Weighted Anderson clusters for a spin-(½, ½, ½, 2) Heisenberg strip with four sites, one triangle, one square and one pendant spin per cell

Each cell n ∈ ℤ has spins aₙ, bₙ, cₙ and dₙ of lengths ½, ½, ½ and 2 (ħ = 1), and

H = Σₙ [aₙ·bₙ + bₙ·cₙ + aₙ·cₙ + bₙ·dₙ + bₙ·aₙ₊₁ + cₙ·bₙ₊₁].

Bound the ground-state energy per cell, e, by sharing each coupling among its copies in a finite cluster, equally and then optimally.

Gaps come from the printed, rounded bounds.

If the translates of K add up to H, then e is at least K's lowest level. All bounds are verified and rounded outwards. On the consecutive sites a₁, b₁, c₁, d₁, a₂, b₂ (written a₁…b₂), equal shares give

K = (1/2) (a₁·b₁ + a₂·b₂) + b₁·c₁ + a₁·c₁ + b₁·d₁ + b₁·a₂ + c₁·b₂.

The sectors of K begin at −2.214 for total spin ½ (5 multiplets), −2.991 for 3/2 (10), −2.796 for 5/2 (10), −1.514 for 7/2 (5) and 2.25 for 9/2 (1). So e ≥ −2.991.

The lowest multiplet has ⟨a₁·b₁⟩ = 0.18 and ⟨a₂·b₂⟩ = −0.50. To first order, moving part of a positive coupling to a copy with a higher mean raises the level. Optimizing and rounding gives

K = 0.75 a₁·b₁ + 0.25 a₂·b₂ + b₁·c₁ + a₁·c₁ + b₁·d₁ + b₁·a₂ + c₁·b₂.

The sectors of K begin at −2.200 for total spin ½, −2.8303 for 3/2, −2.825 for 5/2, −1.632 for 7/2 and 2.25 for 9/2. So e ≥ −2.831. This cluster's −2.827 in the table below uses the shares before rounding.

Matrix-product states of bond dimension χ give e ≤ −2.207 (χ = 2), −2.437 (χ = 4), −2.488 (χ = 8), −2.502 (χ = 16), −2.507 (χ = 32) and −2.509 (χ = 48). For 9 of the 15 clusters tried, picked by their results, the table has the lower bound with equal shares, that level's total spin, and the bound with optimized shares. A gap is the distance to −2.509 as a fraction of |e| ≈ 2.509.

cluster | spins | states | equal shares | total spin | gap | optimized | gap | time
a₁…b₂ | 6 | 160 | −2.991 | 3/2 | 19% | −2.827 | 13% | 0.04 s
b₁…d₂ | 7 | 800 | −2.883 | 7/2 | 15% | −2.733 | 8.9% | 0.07 s
a₁…d₂ | 8 | 1600 | −2.677 | 3 | 6.7% | −2.677 | 6.7% | 0.1 s
b₁…a₃ | 8 | 1600 | −2.886 | 4 | 15% | −2.680 | 6.8% | 0.1 s
c₁…b₃ | 8 | 1600 | −2.946 | degenerate | 17% | −2.682 | 6.9% | 0.1 s
d₁…c₃ | 8 | 1600 | −2.917 | degenerate | 16% | −2.823 | 13% | 0.1 s
a₁…a₃ | 9 | 3200 | −2.633 | 7/2 | 4.9% | −2.598 | 3.5% | 0.4 s
a₁…b₃ | 10 | 6400 | −2.775 | 2 | 11% | −2.591 | 3.3% | 0.7 s
a₁…c₃ | 11 | 12800 | −2.723 | 7/2 | 8.5% | −2.566 | 2.3% | 2 s

So −2.566 ≤ e ≤ −2.509. The lower bound comes from the row a₁…c₃, by a separate certificate that is not printed. The cluster d₁…c₃, which cuts b₁·d₁, b₁·a₂, c₁·b₂ on the left and b₃·d₃, b₃·a₄, c₃·b₄ on the right, leaves an optimized gap of 0.314, which is 1.9 times the 0.168 of a₁…d₂, which cuts b₀·a₁, c₀·b₁ on the left and b₂·a₃, c₂·b₃ on the right.

On a₁…c₃, the rounded shares below, listed from left to right, prove e ≥ −2.567. This cluster's −2.566 in the table above uses the shares before rounding. At the optimum, some state of the lowest level gives all copies of a term one mean. The means are uncertified.

term | copies' means at equal shares | new shares | common mean at the optimum | trial state
aₙ·bₙ | 0.04, −0.21, 0.001 | 0.25, 0.61, 0.14 | −0.057 | −0.039
bₙ·cₙ | −0.09, −0.03, −0.09 | 0.26, 0.61, 0.13 | −0.059 | −0.039
aₙ·cₙ | −0.62, −0.17, −0.59 | 0.37, 0.35, 0.28 | −0.525 | −0.559
bₙ·dₙ | −1.41, −1.36 | 0.09, 0.91 | −1.355 | −1.381
bₙ·aₙ₊₁ | −0.31, −0.25 | 0.16, 0.84 | −0.277 | −0.246
cₙ·bₙ₊₁ | −0.24, −0.69 | 0.95, 0.05 | −0.292 | −0.245

Periodic rings have the uncertified energies per cell −2.2500 for 2 cells (above [−2.566, −2.509]) and −2.4678 for 3 (above).

With coupling J on cₙ·bₙ₊₁, the cluster a₁…b₂ has these rounded best shares. The upper bounds use χ ≤ 16.

J | equal-share bound | shares of aₙ·bₙ | e ≥ | e ≤
0.25 | −2.806 | 1, 0 | −2.524 | −2.374
0.5 | −2.847 | 1, 0 | −2.605 | −2.405
1.5 | −3.211 | 0.62, 0.38 | −3.139 | −2.643
2 | −3.484 | 0.52, 0.48 | −3.473 | −2.825